Quantum free energy of a quartic double well at T = 2

With ħ and Boltzmann's constant 1, H = p²/2 + V on the whole line, and V = (1/4)x⁴ − 2x². Bound F = −T ln Z, where Z = tr e^(−H/T).

Bounds are rounded outwards (lower ones down, upper ones up), and the gaps between them come from the printed numbers, unless stated otherwise.

Take a Gaussian state centred at 0 with variances 5/3 in x and 2 in p. By Wick, ⟨x⁴⟩ = 25/3 and ⟨x²⟩ = 5/3, so ⟨H⟩ = 1 + 25/12 − 10/3 = −1/4. The variances' product is (n + ½)² = 10/3, and that Bose occupation n gives the entropy S = (n + 1)ln(n + 1) − n ln n ≈ 1.58919. Any state has ⟨H⟩ − TS ≥ F (Gibbs–Bogoliubov), so F ≤ −3.4283.

Oscillator states |n⟩ of frequency 1 have ⟨H⟩ = (3/8)n² − (9/8)n − 9/16, whose lowest values are −1.313, −1.313, −0.563, −0.563, 0.938. By Peierls's inequality their Boltzmann factors sum to at most Z, so all those with n ≤ 39 together give F ≤ −3.9993.

From below, V = (1/4)x² − 81/16 + P with P = (1/4)(x² − 9/2)² ≥ 0. Dropping P lowers every level, and leaves a harmonic well with floor −81/16 and ω² = 1/2. The floor plus T ln(2 sinh(ω/2T)), about −5.06250 − 2.06904, gives F ≥ −7.1316.

Golden–Thompson, tr e^(A+B) ≤ tr e^A e^B, puts F above its classical value: Z ≤ √(T/2π) ∫e^(−V/T). The first factor is 0.56419, and interval arithmetic puts the integral at most 20.851, so F ≥ −4.9301. Keeping ω²x²/2 with the kinetic energy, for ω = 2/3, Mehler's kernel gives Z ≤ √(ω/(2π sinh(ω/T))) ∫exp((κx² − V)/T) with κ = ω²/2 − Tω tanh(ω/2T) ≈ 0.002035. The first factor is 0.55901, and with κ unrounded the integral is at most 20.9232, so F ≥ −4.9186.

Jensen's inequality for paths about their centroid (Feynman–Hibbs) smears V with variance 1/(12T) = 1/24 into (1/4)x⁴ − (31/16)x² − 21/256. The same formula then bounds Z from below, with an integral of at least 19.5667, so F ≤ −4.8029. Binding paths to their centroid with frequency ω = 2 (Feynman–Kleinert) cuts the variance to v = (T/ω²)(u coth u − 1) ≈ 0.0409884, where u = ω/2T, and adds T ln(sinh u/u) − ω²v/2 ≈ 0.000673. The potential is then about 0.25x⁴ − 1.939x² − 0.08004. Unrounded, it gives an integral of at least 19.58, so F ≤ −4.8042.

Another split, picked for its gap in a larger basis, is V = (5/2)x² − 81/4 + P with P = (1/4)(x² − 9)². Now keep P, and let Π project on the harmonic well's lowest states. The levels of ΠHΠ bound F from above. Replacing P by the smaller PΠ(ΠPΠ)⁻¹ΠP (Bazley–Fox) bounds it from below, and changes only finitely many harmonic levels, so the rest sum exactly. Gaps are relative to the estimated mean energy above V's minimum, Δ ≈ 2.35.
states | F ≥ | F ≤ | gap/Δ | time
2 | −15.492 | −1.058 | 614% | <0.01 s
4 | −11.228 | −2.665 | 364% | <0.01 s
6 | −7.498 | −3.790 | 158% | <0.01 s
8 | −5.372 | −4.452 | 39% | <0.01 s
12 | −4.812 | −4.795 | 0.72% | <0.01 s
16 | −4.80613 | −4.80525 | 0.037% | <0.01 s
24 | −4.8058990 | −4.8058971 | 8.1×10⁻⁵% | <0.01 s
32 | −4.8058986 | −4.8058985 | 4.3×10⁻⁶% | <0.01 s
With 12 states the first levels lie in [−2.6616, −2.6607], [−2.652, −2.650], [−0.512, −0.507], [−0.182, −0.177], [1.15, 1.20]. With the first split, 12 states would leave an unrounded gap of 8.4% of Δ. That split's harmonic bound beats the first row's lower bound.

These are the bounds on F over a range of temperatures, with each simple method's parameters chosen anew.
T | harmonic: F ≥ | classical: F ≥ | Mehler: F ≥ | 32 states | Gaussian: F ≤ | Peierls: F ≤ | Hibbs: F ≤ | Kleinert: F ≤
8 | −22.569 | −17.927 | −17.919 | [−17.895, −17.889] | −16.278 | −17.017 | −17.891 | −17.891
4 | −11.754 | −8.590 | −8.577 | [−8.528, −8.527] | −7.137 | −7.742 | −8.527 | −8.527
2 | −7.132 | −4.931 | −4.919 | [−4.806, −4.805] | −3.428 | −3.999 | −4.802 | −4.804
1 | −5.199 | −3.721 | −3.710 | [−3.460, −3.459] | −2.712 | −2.711 | −3.440 | −3.453
1/2 | −4.419 | −3.495 | −3.484 | [−3.009, −3.008] | −2.638 | −2.637 | −2.908 | −2.995